The saturation field of a spin-(½, 3/2) Heisenberg strip with two sites, one hexagon and two heptagons per cell

Each cell n ∈ ℤ has spins aₙ and bₙ of lengths ½ and 3/2 (ħ = 1), and

H = H₀ − h Sᶻ_total, with H₀ = Σₙ [aₙ·bₙ₊₁ + bₙ·aₙ₊₂ + aₙ·aₙ₊₂].

Bracket h_sat, the least h at which the polarized state is a ground state.

Upper bounds are rounded up.

The polarized state has ⟨H₀⟩ = 2 × 3/4 + 1/4 = 1.75 per cell. A magnon (one spin lowered by a step) of momentum k costs an eigenvalue of h + T, where the Hermitian matrix T has

T_aa = −4 + cos 2k, T_bb = −1, T_ab = 0.5√3 (e^(ik) + e^(−2ik)).

With u = cos k, det(h + T) = h² + 2u²h − 6h − 6u³ − 2u² + 4.5u + 3.5. This is h(h − 4) at k = 0 and (h − 3)(h − 1) at k = π. Over all k, the largest root in h occurs at k ≈ 0.567π. Below it a magnon lowers the energy, so h_sat ≥ h₁ ≈ 5.4488897.

For each spin let ν = s − Sᶻ and β = S⁺/√(2s). Then, summing the quadratic form over sites, H = const + β†(h + T)β + V, with

V = Σₙ [ν(aₙ)ν(bₙ₊₁) + ν(bₙ)ν(aₙ₊₂) + ν(aₙ)ν(aₙ₊₂) + (h − 1) ν(bₙ)(ν(bₙ) − 1)/3].

Every part is nonnegative at h₁, so h_sat = h₁ exactly.

For comparison, H is the sum of the translates of

K = a₁·b₂ + b₁·a₃ + a₁·a₃ − h[(1/3) (aᶻ₁ + aᶻ₂ + aᶻ₃) + (1/2) (bᶻ₁ + bᶻ₂)],

whose polarized state lies below all its states with 1, 2, 3 and 4 magnons beyond h ≈ 8.13104, 5.711, 3.920 and 2.694 respectively (no larger number needs more than the highest of these), so h_sat ≤ 8.132. Adding to K the best terms that cancel between translates gives 5.44889.

With coupling g on aₙ·aₙ₊₂, the cluster a₁…b₃ confirms each h₁ as h_sat to 0.00001:

g | h₁ | reached at
−1 | 4 | k = 0
0.25 | 4.3035 | k ≈ 0.637π
0.5 | 4.6500 | k ≈ 0.609π
1.5 | 6.3375 | k ≈ 0.542π
2 | 7.2707 | k ≈ 0.528π
3 | 9.1955 | k ≈ 0.514π